Moment bounds for a linear bridge between formally t₂g¹ and t₂g⁴ ions

The cluster has eight orbitals and nine electrons, with model parameters in eV:
- ion A: orbitals xz, yz and xy at ε = 0.4, with xz and yz raised by 0.3; U = 5, J = 0.8
- ligand L: orbitals x and y at ε = −6; U = 3, J = 0.6
- ion B: orbitals xz, yz and xy at ε = −11.4, with xz and yz raised by 0.3; U = 5, J = 0.8
Each atom has Σ εᵢnᵢ + U Σ nᵢ↑nᵢ↓, plus Kanamori's (U − 5J/2)nᵢnⱼ − 2J Sᵢ·Sⱼ + J(c†ᵢ↑c†ᵢ↓cⱼ↓cⱼ↑ + h.c.) for each pair of its orbitals. The hopping −t Σσ (c†ᵢσ cⱼσ + h.c.) has t = 0.9 for A(xz)–L(x), A(yz)–L(y), B(xz)–L(x) and B(yz)–L(y).

E(S) is this finite model's lowest energy with total spin S, measured from −37 eV, the rounded minimum without hopping. Do high-degree operators on single atoms or bilinears between atoms give the better lower bound?

Bounds are rounded outwards (lower ones down, upper ones up). Gaps and percentages come from the printed numbers.

Writing n(s) for n electrons with spin s, the interacting atoms have these lowest energies at and near their fillings:
- A: 0(0) at 0; 1(1/2) at 0.4; 2(0) at 5.170; 2(1) at 3.7
- L: 2(0) at −9.6; 2(1) at −10.8; 3(1/2) at −12; 4(0) at −12
- B: 3(1/2) at −23.454; 3(3/2) at −25.8; 4(0) at −23.8; 4(1) at −25.4; 5(1/2) at −22.1

Without hopping, a lowest state has 1(1/2) on A, 4(0) on L and 4(1) on B, at 0.4 − 12 − 25.4. With it, numerical eigenvectors give E(1/2) ≤ −1.19659, E(3/2) ≤ −1.20974, E(5/2) ≤ 1.5685 and E(7/2) ≤ 8.3917. For certified lower bounds we minimize ⟨H⟩ over symmetric moments that make ⟨X†Y⟩ positive semidefinite for X and Y in one list for the whole cluster, in a state annihilated by Σnᵢ − 9 and by the total Sᶻ − S and S⁺. The list always has 1, c, c† and the bilinears within each atom.

One route adds the bilinears between atoms, which gives the D, Q and G conditions. The other makes each interacting atom's density matrix positive, and adds the spin-½ parts of its cubic operators c†cc and quintic ones c†c†ccc, with adjoints, in which just one orbital, a hopping one, appears an odd number of times. For example, with A's orbitals numbered in order, the commutator of c₁↑ with that atom's energy is 0.7c₁↑ + 5n₁↓c₁↑ + 2.6n₂↑c₁↑ + 3.4n₂↓c₁↑ − 0.8S⁻₂c₁↓ + 0.8c†₁↓c₂↓c₂↑ + 2.6n₃↑c₁↑ + 3.4n₃↓c₁↑ − 0.8S⁻₃c₁↓ + 0.8c†₁↓c₃↓c₃↑. Spin dressing adds Sᶻc↑ + S⁻c↓, with an ion's spin and another atom's hopping electron.

constraints | moments for each S | seconds | E(1/2) ≥ | E(3/2) ≥ | gap/|E(3/2)|
atomic density matrices | 235, 235 | 0.4 | −1.555 | −1.512 | 25%
those + cubic | 517, 517 | 1.1 | −1.2937 | −1.2261 | 1.4%
those + cubic + quintic | 2659, 2659 | 32 | −1.2771 | −1.2171 | 0.61%
DQG | 366, 366 | 1.0 | −1.2117 | −1.2143 | 0.38%
DQG + atomic density matrices | 445, 445 | 1.3 | −1.2117 | −1.2142 | 0.37%
both routes | 2797, 2797 | 29 | −1.2062 | −1.21063 | 0.074%
both + spin dressing | 3209, 3209 | 46 | −1.2033 | −1.21050 | 0.063%

For the quartet, which hopping takes down to −1.21 eV, the atomic route leaves 1.6 times the gap that DQG does. The trial states put the doublet 13.15 meV above the quartet, and the table proves at least 6.44 meV. These are some uncertified optimal moments for S = 3/2, each rounded on its own, where a hop is Σσ (c†c + h.c.).

mean of | first row | with cubic | DQG | last row | trial state, symmetrized
electrons in A(xz) | 0.227 | 0.092 | 0.085 | 0.085 | 0.084
electrons in A(xy) | 0.957 | 0.996 | 1.000 | 1.000 | 1.000
electrons in L(x) | 1.795 | 1.864 | 1.869 | 1.870 | 1.870
electrons in B(xz) | 1.000 | 1.048 | 1.047 | 1.046 | 1.045
electrons in B(xy) | 2.000 | 1.997 | 1.997 | 1.999 | 2.000
spin squared on A | 1.263 | 0.928 | 0.919 | 0.916 | 0.915
spin squared on B | 2.000 | 1.877 | 1.878 | 1.881 | 1.881
hop A(xz)–L(x) | 0.924 | 0.787 | 0.771 | 0.771 | 0.771
hop L(x)–B(xz) | 0.676 | 0.439 | 0.434 | 0.430 | 0.429
spin product of A and B | 0.319 | 0.499 | 0.499 | 0.499 | 0.500

Scaling every hopping changes the comparison as follows.

S | factor | E(S) ≤ | with cubic | gap | DQG | gap
1/2 | 0.25 | −0.08594 | −0.0883 | 2.7% | −0.08620 | 0.30%
1/2 | 0.5 | −0.3321 | −0.3476 | 4.7% | −0.3345 | 0.72%
1/2 | 2 | −3.8222 | −4.219 | 10% | −3.8761 | 1.4%
1/2 | 4 | −10.9767 | −12.112 | 10% | −11.145 | 1.5%
3/2 | 0.25 | −0.086030 | −0.08614 | 0.13% | −0.086082 | 0.060%
3/2 | 0.5 | −0.33335 | −0.3349 | 0.46% | −0.33398 | 0.19%
3/2 | 2 | −3.9110 | −3.9987 | 2.2% | −3.9258 | 0.38%
3/2 | 4 | −11.1978 | −11.395 | 1.8% | −11.2208 | 0.21%